Certified correlations of the spin-1 XXZ bond-alternating chain with single-ion anisotropy

Each cell n ∈ ℤ has spins aₙ and bₙ of length 1 (ħ = 1), and

H = Σₙ [aˣₙbˣₙ + aʸₙbʸₙ + 2 aᶻₙbᶻₙ + 1.5 (bˣₙaˣₙ₊₁ + bʸₙaʸₙ₊₁) + 3 bᶻₙaᶻₙ₊₁ − (aᶻₙ)² − (bᶻₙ)²].

Bound the mean of O = (aᶻₙ)², averaged over n, in every ground state, and then other correlations.

Bounds, including those on probabilities, are rounded outwards (lower ones down, upper ones up). Widths and probabilities come from the printed bounds.

The spectrum of O runs from 0 to 1. A matrix-product state of bond dimension χ = 32 has energy at most U = −7.359 per cell. A ground state of H is a trial state for H + tΣₙO, so if that operator's energy is at least L(t), then t⟨O⟩ ≥ L(t) − U.

For t = 1, that operator is the sum of the translates of

K = 0.4 (aˣ₁bˣ₁ + aʸ₁bʸ₁) + 0.6 (aˣ₂bˣ₂ + aʸ₂bʸ₂) + 0.1 aᶻ₁bᶻ₁ + 1.9 aᶻ₂bᶻ₂ + 0.9 (bˣ₁aˣ₂ + bʸ₁aʸ₂) + 0.6 (bˣ₂aˣ₃ + bʸ₂aʸ₃) + 2.8 bᶻ₁aᶻ₂ + 0.2 bᶻ₂aᶻ₃ − 0.2 (bᶻ₁)² − 0.8 (bᶻ₂)².

The lowest sectors of K begin at −6.360 for total Sᶻ = 0, −6.42104 for ±1 and −5.980 for ±2. So ⟨O⟩ ≥ (−6.422 + 7.359)/1 ≥ 0.937.

For t = −2, take

K = 0.22 (aˣ₁bˣ₁ + aʸ₁bʸ₁) + 0.78 (aˣ₂bˣ₂ + aʸ₂bʸ₂) + 0.22 aᶻ₁bᶻ₁ + 1.78 aᶻ₂bᶻ₂ + 1.02 (bˣ₁aˣ₂ + bʸ₁aʸ₂) + 0.48 (bˣ₂aˣ₃ + bʸ₂aʸ₃) + 3 bᶻ₁aᶻ₂ + 0.2 (aᶻ₁)² − 3.06 (aᶻ₂)² − 0.14 (aᶻ₃)² + 0.46 (bᶻ₁)² − 1.46 (bᶻ₂)².

The lowest sectors of K begin at −9.295 for total Sᶻ = 0, −9.300 for ±1 and −9.212 for ±2. So ⟨O⟩ ≤ (−9.300 + 7.359)/(−2) ≤ 0.971.

Averaged over translations, any state's density matrix on the consecutive sites a₁, b₁, a₂, b₂, a₃, b₃ (written a₁…b₃) has equal marginals on its first and last four spins. Minimizing the energy over all such matrices, at round values of t picked with hindsight from the optimization below, gives:

t | L(t) | ⟨O⟩
−2 | −9.297 | ≤ 0.969
−1 | −8.327 | ≤ 0.968
−0.5 | −7.844 | ≤ 0.970
0.5 | −6.886 | ≥ 0.946
1 | −6.412 | ≥ 0.947
2 | −5.477 | ≥ 0.941

With t optimized for each side, and shown rounded, the interval closes as follows. Each row rests on separate certificates, which are not printed. Widths are fractions of the operator's spectral range.

best cluster tried of each length, by L(0) | L(0) | best t (lower, upper) | ⟨O⟩ | width | time
a₁b₁a₂ | −7.505 | 2.96, −14 | 0.886 to 0.992 | 11% | 0.06 s
a₁…b₂ | −7.408 | 1.88, −4.0 | 0.900 to 0.978 | 7.8% | 0.1 s
a₁…a₃ | −7.3664 | 1.0, −1.4 | 0.944 to 0.970 | 2.6% | 0.3 s
a₁…b₃ | −7.3636 | 0.82, −1.0 | 0.947 to 0.968 | 2.1% | 3 s

Without any U, a₁…b₃ allows 0 to 1; with U = −6.99999 (χ = 1), 0.817 to 1; with U = −7.3501 (χ = 2), 0.939 to 0.974.

The same method bounds other means. The last two columns, from the density matrix that gives L(0) and from the trial state, are uncertified.

operator | spectral range | proved on a₁…b₃ | width | at L(0) | trial state
aˣₙbˣₙ + aʸₙbʸₙ | 2.828 | −0.270 to −0.175 | 3.4% | −0.222 | −0.213
aᶻₙbᶻₙ | 2 | −0.942 to −0.903 | 2.0% | −0.924 | −0.928
bˣₙaˣₙ₊₁ + bʸₙaʸₙ₊₁ | 2.828 | −0.412 to −0.309 | 3.6% | −0.360 | −0.349
bᶻₙaᶻₙ₊₁ | 2 | −0.958 to −0.931 | 1.4% | −0.946 | −0.949
(aᶻₙ)² | 1 | 0.947 to 0.968 | 2.1% | 0.958 | 0.960
aᶻₙaᶻₙ₊₁ | 2 | 0.887 to 0.931 | 2.2% | 0.911 | 0.916
aˣₙaˣₙ₊₁ + aʸₙaʸₙ₊₁ | 2.828 | 0.029 to 0.063 | 1.2% | 0.045 | 0.039
aᶻₙbᶻₙ₊₁ | 2 | −0.931 to −0.886 | 2.3% | −0.910 | −0.915
aˣₙbˣₙ₊₁ + aʸₙbʸₙ₊₁ | 2.828 | −0.073 to 0.023 | 3.4% | −0.030 | −0.009

These averages over n have consequences. The spin aₙ has z component 0 with mean probability 3.2 to 5.3%. The sign of ⟨aˣₙbˣₙ₊₁ + aʸₙbʸₙ₊₁⟩ stays open.